H₄³⁺ as a square: a lower bound from the local energy, built term by term

An electron moves around these fixed nuclei, with positions (x, y, z) in bohr:
  1: charge 1 at (2, 2, 0)
  2: charge 1 at (−2, 2, 0)
  3: charge 1 at (−2, −2, 0)
  4: charge 1 at (2, −2, 0)
E is the ground-state energy. In atomic units, without the constant repulsion between the nuclei, H = −∇²/2 + V, where V is the sum over the nuclei of −(charge)/(distance from the nucleus). Write Δ for ∇².
A variational calculation with many Gaussians gives E ≈ −1.2897 (computed). The task is to prove a lower bound without a basis set.

Terms that are alike share a coefficient, and are written as sums:
  Σ is over all the nuclei
  Σ_K is over the pairs (1, 2), (1, 4), (2, 3) and (3, 4), 4.0 apart
  Σ_L is over the pairs (1, 3) and (2, 4), 5.7 apart
  Σ_T is over the triples (1, 2, 3), (1, 4, 3), (2, 1, 4) and (2, 3, 4)
Inside a sum, a, b and d are the electron's distances from the first, second and third nucleus. So |∇a| = 1 and Δa = 2/a, and c = ∇a·∇b is the cosine of the angle between the directions to the two nuclei. Also r² = x² + y² + z².

The local energy of φ = exp(−S) is
  W = Hφ/φ = V + ΔS/2 − |∇S|²/2.
For any state ψ, integration by parts gives ⟨ψ|H − W|ψ⟩ = ∫|∇ψ − ψ∇φ/φ|²/2 ≥ 0, so E ≥ inf W (Barta's inequality). Here S must be finite inside the region. It may have cusps, but no kink across a surface, which would add a delta function to W. W is concave in the coefficients of S, so optimizing them is a convex problem with one constraint for each configuration, and only a few constraints are active. Adding a multiple of f to S changes W at the rate Δf/2 − ∇S·∇f. It can raise the best bound by at most its coefficient times the sum of these rates, weighted by the active constraints' Lagrange multipliers. Limits are for ε → 0⁺. Where W diverges, the constraint is that its leading coefficient is not negative, and the rates are those of that coefficient. The rates use the printed coefficients. Multipliers and optimized values are only computed. The multipliers add up to 1, apart from those where W diverges, and negligible ones are left out. “Proved” means that W ≥ the bound was verified for all configurations by interval arithmetic on boxes, with 1/r as a coordinate far away, and with each pole bounded through its coefficient. Proved bounds are rounded down, and the gaps and their percentages come from the bounds and E as printed.

Start with S = α Σ(a), a product of orbitals on all the nuclei. W's poles at the nuclei must not be negative, so α ≥ 1. But far away all the ∇a are parallel, so |∇S|² tends to at least 16, and the best bound is only −8. S needs each cusp only near its own nucleus.

Each new term comes from a scan of simple ones, with additive constants sized from the variational calculation. Every candidate in turn is added, with all the coefficients roughly optimized, and one is picked by how close its bound comes to the computed E, with a penalty for a long formula. The other candidates shown are sampled afterwards, favouring those that gain, but leaving out any that beat it or nearly tie. Pairs of the candidates shown are tried too, though some may be skipped. A pair is kept only if it looks clearly better than those tried that include the term picked and have no tiny coefficient. The search also tries dropping a term that it added earlier, or changing any additive constant in it. These tries are reported only when they are adopted.

Round 1. About 90 candidates are tried for a term βf, including these:
  f = 1/Σ(1/(10 + a)), for which, with m for the sum, ∇m = Σ((−1/(10 + a)²)∇a), Δm = Σ(2/(10 + a)³ − 2/(a(10 + a)²)) and Δf = 2|∇m|²/m³ − Δm/m².
  f = 1/(10 + r²), Δf = 8r²/(10 + r²)³ − 6/(10 + r²)².
  f = Σ_L(1/(a + b)), Δf = Σ_L(−2/(a(a + b)²) − 2/(b(a + b)²) + 4(1 + c)/(a + b)³).
  f = Σ_K(1/(10 + ab)), Δf = Σ_K(−2a/(b(10 + ab)²) − 2b/(a(10 + ab)²) − 2c/(10 + ab)² + 2a²/(10 + ab)³ + 2b²/(10 + ab)³ + 4abc/(10 + ab)³).
  f = Σ_K((a − b)⁴), Δf = Σ_K(8(a − b)³/a − 8(a − b)³/b + 24(1 − c)(a − b)²).
  f = 1/Σ(a), for which, with m for the sum, ∇m = Σ((1)∇a), Δm = Σ(2/a) and Δf = 2|∇m|²/m³ − Δm/m².
With all the coefficients optimized again:
  f | best β | bound
  1/Σ(1/(10 + a)) | 19 | −1.40
  1/(10 + r²) | no gain (meaning under about 1% of what is left to gain)
  Σ_L(1/(a + b)) | −60 | −4.34
  Σ_K(1/(10 + ab)) | −22 | −1.58
  Σ_K((a − b)⁴) | −0.0018 | −1.73
  1/Σ(a) | −26 | −6.01
Keep 1/Σ(1/(10 + a)), so that S = α Σ(a) + β/Σ(1/(10 + a)).
With β = 19 and α = −0.88, E ≥ −1.399 is proved, which leaves a gap of 0.11 to the computed E.
At the optimum, the active constraint is:
  (1) (1.93, 1.93, 0.79), 0.80 from nucleus 1: multiplier 1

Round 2. About 80 candidates are tried for a term γf, including these:
  f = Σ_L((a − b)²/(a + b)²), Δf = Σ_L(4(a − b)/(a(a + b)²) − 4(a − b)/(b(a + b)²) + 4(1 − c)/(a + b)² − 4(a − b)²/(a(a + b)³) − 4(a − b)²/(b(a + b)³) + 12(1 + c)(a − b)²/(a + b)⁴).
  f = x²y²/(10 + r²)³, Δf = 2x²/(10 + r²)³ + 2y²/(10 + r²)³ − 66x²y²/(10 + r²)⁴ + 48r²x²y²/(10 + r²)⁵.
  f = Σ_L(ln(2 + (a − b)²)), Δf = Σ_L(4(a − b)/(a(2 + (a − b)²)) − 4(a − b)/(b(2 + (a − b)²)) + 4(1 − c)/(2 + (a − b)²) + 8(a − b)²(c − 1)/(2 + (a − b)²)²).
One more from the sample is left out, because its weighted sum of rates is unreliable.
With all the coefficients optimized again:
  f | rate at (1) | best γ | bound
  Σ_L((a − b)²/(a + b)²) | 0.044 | 0.19 | −1.388
  x²y²/(10 + r²)³ | −0.0012 | −74 | −1.310
  Σ_L(ln(2 + (a − b)²)) | 0.78 | 0.056 | −1.362
Keep x²y²/(10 + r²)³, so that S = α Σ(a) + β/Σ(1/(10 + a)) + γx²y²/(10 + r²)³.
With γ = −74, β = 15.9 and α = −0.672, E ≥ −1.311 is proved, which leaves a gap of 0.021.
At the optimum, the active constraints are:
  (1) (0, 1.4, 0.9), 2.3 from nuclei 1 and 2: multiplier 0.46
  (2) (2.8, 1.7, 1), 1.3 from nucleus 1: multiplier 0.38
  (3) (1.9, 1.9, 0.4), 0.42 from nucleus 1: multiplier 0.16

Round 3. About 80 candidates are tried for a term δf, including these:
  f = Σ_L(ln(2 + (a − b)²)).
  f = Σ_K(1/(a² + b²)), Δf = Σ_K(−12/(a² + b²)² + 8a²/(a² + b²)³ + 8b²/(a² + b²)³ + 16abc/(a² + b²)³).
  f = 1/(1 + r²), Δf = 8r²/(1 + r²)³ − 6/(1 + r²)².
  f = Σ_T(1/(a + b + d)).
  f = x²y²/(2 + r²)², Δf = 2x²/(2 + r²)² + 2y²/(2 + r²)² − 44x²y²/(2 + r²)³ + 24r²x²y²/(2 + r²)⁴.
  f = x²y²/(2 + r²)³, Δf = 2x²/(2 + r²)³ + 2y²/(2 + r²)³ − 66x²y²/(2 + r²)⁴ + 48r²x²y²/(2 + r²)⁵.
  f = Σ(√(10 + a²)), Δf = Σ(3/√(10 + a²) − a²/((10 + a²)√(10 + a²))).
With all the coefficients optimized again:
  f | rates at (1), (2), (3) | weighted sum | best δ | bound
  Σ_L(ln(2 + (a − b)²)) | −0.55, −0.36, 0.50 | −0.31 | −0.0052 | −1.3090
  Σ_K(1/(a² + b²)) | −0.019, 0.041, −0.0072 | 0.0057 | no gain
  1/(1 + r²) | 0.069, 0.042, 0.013 | 0.050 | 0.011 | −1.3097
  Σ_T(1/(a + b + d)) | −0.015, 0.051, −0.055 | 0.0037 | no gain
  x²y²/(2 + r²)² | 0.086, −0.0099, −0.089 | 0.022 | 0.23 | −1.3076
  x²y²/(2 + r²)³ | 0.018, 0.0027, −0.012 | 0.0074 | 0.45 | −1.3080
  Σ(√(10 + a²)) | 0.699, −1.15, 0.927 | 0.033 | no gain
Keep x²y²/(2 + r²)², so that S = α Σ(a) + β/Σ(1/(10 + a)) + γx²y²/(10 + r²)³ + δx²y²/(2 + r²)².
With δ = 0.2, γ = −85, β = 16.1 and α = −0.6847, E ≥ −1.308 is proved, which leaves a gap of 0.018.

So far, S = −0.6847 Σ(a) + 16.1/Σ(1/(10 + a)) − 85x²y²/(10 + r²)³ + 0.2x²y²/(2 + r²)²
gives E ≥ −1.308. The gap is 1.4% of the binding energy, −E.

The search went further. Those steps are left out, as each gained little or was not proved, but they did lead to a better bound. The best one proved is E ≥ −1.307, which leaves a gap of 0.017, and comes from
  S = −0.63 Σ(a) + 15.05/Σ(1/(10 + a)) − 90x²y²/(10 + r²)³ + 0.24x²y²/(2 + r²)² + 0.07 Σ_T(abd/(a + b + d)²).